Random pinning in a harmonic honeycomb lattice: the zero-point energy

Atoms of mass 1 on the infinite honeycomb lattice have one displacement x each. A site has 3 neighbours. A bond costs ½K(x_i − x_j)², with K = 1, and each site has a tether 2x². Independently, with probability 1/5, each tether is removed.
Bound the quantum ground-state energy per atom, e, with ħ = 1.

Bounds and ranges, including those in percent, are rounded outwards (lower ends down, upper ends up). Gaps and other percentages come from the printed bounds.

Let ξ = 1 or 0 be the factor on a tether's stiffness, so that ξ_k = ⟨ξᵏ⟩ = 0.8 for every k ≥ 1. With D the force-constant matrix in mass-weighted coordinates, e = ½ tr √D per atom. This is 1.312405 to 1.312406 if every ξ = 1, and 0.817821 to 0.817855 if every ξ = 0. It is jointly concave in the ξ's and, as a trace norm, jointly convex in their square roots. By Jensen's inequality, the uniform crystal with ξ = 0.8 gives e ≤ 1.2324, and that with ξ = 0.64 = ⟨√ξ⟩² gives e ≥ 1.1638. Raising one ξ lowers D^(−1/2), and with it the slope of e in any other, so e is also concave in the probability. Two pure domains thus give e ≥ 4/5 × 1.312405 + 1/5 × 0.817821 ≥ 1.2134.

At most μ₀ = 1 mode per atom can have ω > 0. The moments μ_k = tr Dᵏ per atom are sums over closed walks on the atoms. Staying has the weight (3 + 4ξ)/m, and stepping along a bond −K/m. Using one tether j times brings a factor ξ_j:
μ₁ = 3 + 4ξ₁ = 6.2
μ₂ = 12 + 24ξ₁ + 16ξ₂ = 44
μ₃ = 54 + 144ξ₁ + 144ξ₂ + 64ξ₃ = 335.6
μ₄ = 258 + 864ξ₁ + 1056ξ₂ + 96ξ₁² + 768ξ₃ + 256ξ₄ = 2674.64

Now 2e sums ω over the modes, and μ_k sums ω²ᵏ. By Hölder's inequality, e ≤ ½√(μ₀μ₁) ≤ 1.2450 and e ≥ ½√(μ₁³/μ₂) ≥ 1.1636. Polynomials that are nonnegative for ω ≥ 0 and have no odd power beyond ω, summed over the modes, do better:
(ω − 2)²(ω − 3)²(ω² + 10ω + 31) = ω⁶ − 32ω⁴ + 583ω² − 1500ω + 1116 ≥ 0, so 3000e ≤ 1116μ₀ + 583μ₁ − 32μ₂ + μ₃, or e ≤ 1.2194.
ω(ω − 2)²(ω − 3)²(31ω³ + 310ω² + 1111ω + 1500) = 31ω⁸ − 842ω⁶ + 8623ω⁴ − 50004ω² + 54000ω ≥ 0, so 108000e ≥ 50004μ₁ − 8623μ₂ + 842μ₃ − 31μ₄, or e ≥ 1.2062.

Such polynomials with n double roots need the moments up to μ_2n, and the best roots are Gauss nodes. The moments are exact, from an expansion in the fluctuations of ξ with the listed number of terms.
n | μ_2n/μ_(2n−1) | terms | e ≥ | e ≤ | gap/upper bound | seconds from n − 1 to n
2 | 7.97 | 17 | 1.2072 | 1.2188 | 0.95% | 0.002
3 | 8.40 | 50 | 1.21500 | 1.21687 | 0.15% | 0.002
4 | 8.66 | 137 | 1.21629 | 1.21669 | 0.033% | 0.003
5 | 8.84 | 365 | 1.216542 | 1.216654 | 0.0092% | 0.005
6 | 8.97 | 950 | 1.216619 | 1.216647 | 0.0023% | 0.007
7 | 9.07 | 2435 | 1.216638 | 1.216645 | 0.00058% | 0.02
In all, 1.216638 ≤ e ≤ 1.216645.

The random mixture lies 0.258% to 0.261% above two pure domains. At other probabilities, with n = 14:
probability | μ₁ | μ₂ | e ≥ | e ≤ | excess over domains
0.1 | 6.6 | 48 | 1.264663 | 1.264664 | 0.135% to 0.136%
0.25 | 6 | 42 | 1.192524 | 1.192525 | 0.315% to 0.317%
0.5 | 5 | 32 | 1.070686 | 1.070687 | 0.521% to 0.524%
0.75 | 4 | 22 | 0.946319 | 0.946325 | 0.512% to 0.517%
0.9 | 3.4 | 16 | 0.869945 | 0.869990 | 0.303% to 0.313%